Choosing moments to bound the energy of a C₁₂H₁₂ hydrocarbon with one octagon in the Pariser–Parr–Pople model

The molecule is C₁₂H₁₂, with the SMILES C=CC1=C(C=C)C=CC=CC=C1. Its 12 carbons, numbered in that order, have one π orbital each, and the 12 bonds are 1–2–3–4–5–6, 7–8–9–10–11–12, 3–12 and 4–7. The Hamiltonian is H = −t Σ hᵢⱼ + U Σ nᵢ↑nᵢ↓ + Σ Vᵢⱼ(nᵢ − 1)(nⱼ − 1), where hᵢⱼ = Σσ (c†ᵢσ cⱼσ + h.c.) hops along a bond. Here t = 2.4 eV and U = 11.26 eV. The geometry is idealized as flat, with bonds of 1.4 Å, regular rings, radial bonds from the rings and 120° angles in the chains; 1–2–3–4 and 3–4–5–6 are trans. The last sum has each pair of atoms once. At r Å apart, Vᵢⱼ is Ohno's form U/√(1 + (Ur/14.4)²) rounded to 0.01 eV, which at the shortest distances gives 7.59 eV at 1.40 Å, 5.42 eV at 2.33 Å and 5.25 eV at 2.425 Å.

E₀ is the lowest energy of this finite lattice model with 12 π electrons. Which of 10 families of constraints raise a lower bound on it most?

Bounds are rounded outwards (lower ones down, upper ones up), and in the table of candidates, shares between 1.5% and 2% are rounded down. Unless stated otherwise, gaps and percentages come from the printed numbers.

The Hückel levels are ±5.338, ±4.011, ±3.724, ±2.685, ±1.860 and 0 (twice) eV, so 12 free electrons leave an open shell, with two in the two orbitals at 0 eV, at a total of −35.24 eV. With the interaction, the best determinant found, which breaks spin symmetry with |n↑ − n↓| up to 0.46, gives E₀ ≤ −23.693 eV, and a Lanczos vector of spin 0 over 853,776 determinants gives E₀ ≤ −25.247 eV. Their difference, 1.554 eV, serves as the correlation energy.

A ground state makes the matrix ⟨A†B⟩ positive semidefinite for A, B in any list of operators, and has ⟨A†(Σnᵢ − 12)⟩ = 0, so the least ⟨H⟩ under these conditions is a lower bound. The first list has 1, cᵢσ, nᵢ, nᵢ↑nᵢ↓, cᵢ↑cᵢ↓, the spins Sᵢ and their adjoints. Averaging over spin rotations, particle–hole conjugation and the symmetry (1↔6, 2↔5, 3↔4, 7↔12, 8↔11, 9↔10) leaves 171 unknown moments, and the bound is −35.236 eV, which up to rounding is no better than dropping the interaction. No state has the optimal moments found. They make atom 2 empty, single and double with probabilities p₀ = 0.000, p₁ = 1.000 and p₂ = 0.000, for which Cauchy–Schwarz limits √(⟨h₁₂⟩² + ⟨h₂₃⟩²) to √(8p₁)(√p₀ + √p₂) = 0.00, yet they have √(1.694² + 0.972²) = 1.95.

At atom 3 the equations of motion are
  [c₃↑, H] = −2.4c₂↑ − 2.4c₄↑ − 2.4c₁₂↑ + 11.26n₃↓c₃↑ + φc₃↑,
  [n₃↓c₃↑, H] = 11.26n₃↓c₃↑ + φn₃↓c₃↑ − 2.4(n₃↓c₂↑ − S⁻₃c₂↓ + c†₂↓c₃↑c₃↓) − 2.4(n₃↓c₄↑ − S⁻₃c₄↓ + c†₄↓c₃↑c₃↓) − 2.4(n₃↓c₁₂↑ − S⁻₃c₁₂↓ + c†₁₂↓c₃↑c₃↓),
where φ = 7.59(n₂ − 1) + 7.59(n₄ − 1) + 7.59(n₁₂ − 1) + 5.42(n₅ − 1) + … is the potential of the other atoms.
They suggest some of these 10 candidates, each taken together with adjoints, spin-rotated images and i ↔ j:
- Hubbard operators: nᵢ↓cᵢ↑ on the 12 atoms
- bond hops: c†ᵢσ cⱼσ′ on the 12 bonds
- spin-dressed electrons: Sᶻᵢcⱼ↑ + S⁻ᵢcⱼ↓ on the 12 bonds
- charge-dressed electrons: nᵢcⱼ↑ on the 12 bonds
- spin-3/2 operators: S⁺ᵢcⱼ↓ on the 12 bonds
- assisted hops: Σσ (nᵢ,−σ − ½)c†ᵢσ cⱼσ on the 12 bonds
- distant spin dressings: Sᶻᵢcₖ↑ + S⁻ᵢcₖ↓ on the 14 pairs i, k two bonds apart
- distant charge dressings: nᵢcₖ↑ on the 14 pairs i, k two bonds apart
- three-site operators: the spin-½ parts of c†cc, one factor per atom, on the 14 connected triples
- two-site density matrices: ρ ⪰ 0 on the 12 bonds

Each round tries every candidate left. The table gives the share of the remaining gap that it closes, and the best is kept. A row ends when its family is kept. We stop after six rounds. Figures for sets whose bounds aren't printed use unrounded values.

candidate | round 1 | round 2 | round 3 | round 4 | round 5 | round 6
Hubbard operators | 45% | 9% | 3% | 18% | 29%
bond hops | 75%
spin-dressed electrons | 0% | 23%
charge-dressed electrons | 36% | 11% | 5% | 19%
spin-3/2 operators | 0% | 0% | <0.1% | 0% | 0% | 0%
assisted hops | 26% | 7% | 11% | 15% | 21% | 5%
distant spin dressings | 0% | 1% | 1.8% | 5% | 11% | 12%
distant charge dressings | 0% | <0.1% | 2% | 5% | 12% | 17%
three-site operators | 0% | 16% | 24%
two-site density matrices | 19% | 1% | 6% | 3% | 7% | 4%

round | added | moments | largest block | seconds for the kept set | E₀ ≥ | gap/correlation energy
1 | bond hops | 368 | 14 | 0.09 | −27.779 | 163%
2 | spin-dressed electrons | 492 | 18 | 0.1 | −27.193 | 125%
3 | three-site operators | 1686 | 60 | 1.9 | −26.724 | 95%
4 | charge-dressed electrons | 2217 | 72 | 3.6 | −26.440 | 77%
5 | Hubbard operators | 2535 | 78 | 4.5 | −26.098 | 55%
6 | distant charge dressings | 3359 | 92 | 11 | −25.950 | 45%

The spin-dressed electrons work together with the bond hops: they raise the bound by under 0.001 eV in round 1, but by 0.586 eV in round 2. Once the bond hops are in, the gain from Hubbard operators falls from 4.446 eV to 0.235 eV. Leaving one family out of the final set multiplies its gap by 1.26 (bond hops), 1.48 (spin-dressed electrons), 1.67 (three-site operators), 1.56 (charge-dressed electrons), 1.49 (Hubbard operators) and 1.21 (distant charge dressings).

Here are some uncertified moments of the optima found, beside the symmetry-averaged trial state's. Some spin correlations are left out.

moment | round 1 | round 2 | round 6 | trial state
⟨n₁↑n₁↓⟩ | 0.139 | 0.145 | 0.149 | 0.152
⟨n₂↑n₂↓⟩ | 0.172 | 0.183 | 0.183 | 0.183
⟨n₃↑n₃↓⟩ | 0.174 | 0.192 | 0.187 | 0.182
⟨n₇↑n₇↓⟩ | 0.158 | 0.173 | 0.170 | 0.167
⟨n₈↑n₈↓⟩ | 0.160 | 0.176 | 0.173 | 0.168
⟨n₉↑n₉↓⟩ | 0.160 | 0.174 | 0.171 | 0.167
⟨h₁₂⟩ | 1.598 | 1.602 | 1.624 | 1.662
⟨h₂₃⟩ | 0.921 | 0.919 | 0.870 | 0.821
⟨h₃₄⟩ | 1.044 | 0.996 | 0.936 | 0.899
⟨h₃,₁₂⟩ | 1.167 | 1.131 | 1.093 | 1.096
⟨h₇₈⟩ | 1.250 | 1.220 | 1.193 | 1.158
⟨h₈₉⟩ | 1.204 | 1.181 | 1.154 | 1.149
⟨h₉,₁₀⟩ | 1.239 | 1.208 | 1.172 | 1.146
⟨S₁·S₂⟩ | – | −0.369 | −0.399 | −0.413
⟨S₂·S₃⟩ | – | −0.117 | −0.126 | −0.113
⟨S₃·S₄⟩ | – | −0.172 | −0.166 | −0.174
⟨S₃·S₁₂⟩ | – | −0.220 | −0.213 | −0.232
⟨S₇·S₈⟩ | – | −0.264 | −0.247 | −0.258
⟨S₈·S₉⟩ | – | −0.255 | −0.235 | −0.256

With the multipliers checked in interval arithmetic, the families kept give −25.950 ≤ E₀ ≤ −25.247 eV. For the plain Hubbard model on the same graph, in units of t, here is the bracket with the first list and Hubbard operators, and the share of it that one more family closes.

model | Hubbard, U = 1t | Hubbard, U = 2t | Hubbard, U = 4t
E₀ ≤ | −12.033 | −9.881 | −6.865
E₀ ≥ | −12.421 | −10.604 | −7.996
bond hops | 0% | 0.3% | 2%
spin-dressed electrons | 57% | 57% | 54%
charge-dressed electrons | 9% | 12% | 16%
spin-3/2 operators | 0% | 0% | 0%
assisted hops | 0% | 0% | 0%
distant spin dressings | 44% | 38% | 30%
distant charge dressings | 14% | 9% | 4%
three-site operators | 7% | 11% | 14%
two-site density matrices | 0% | 0% | 0%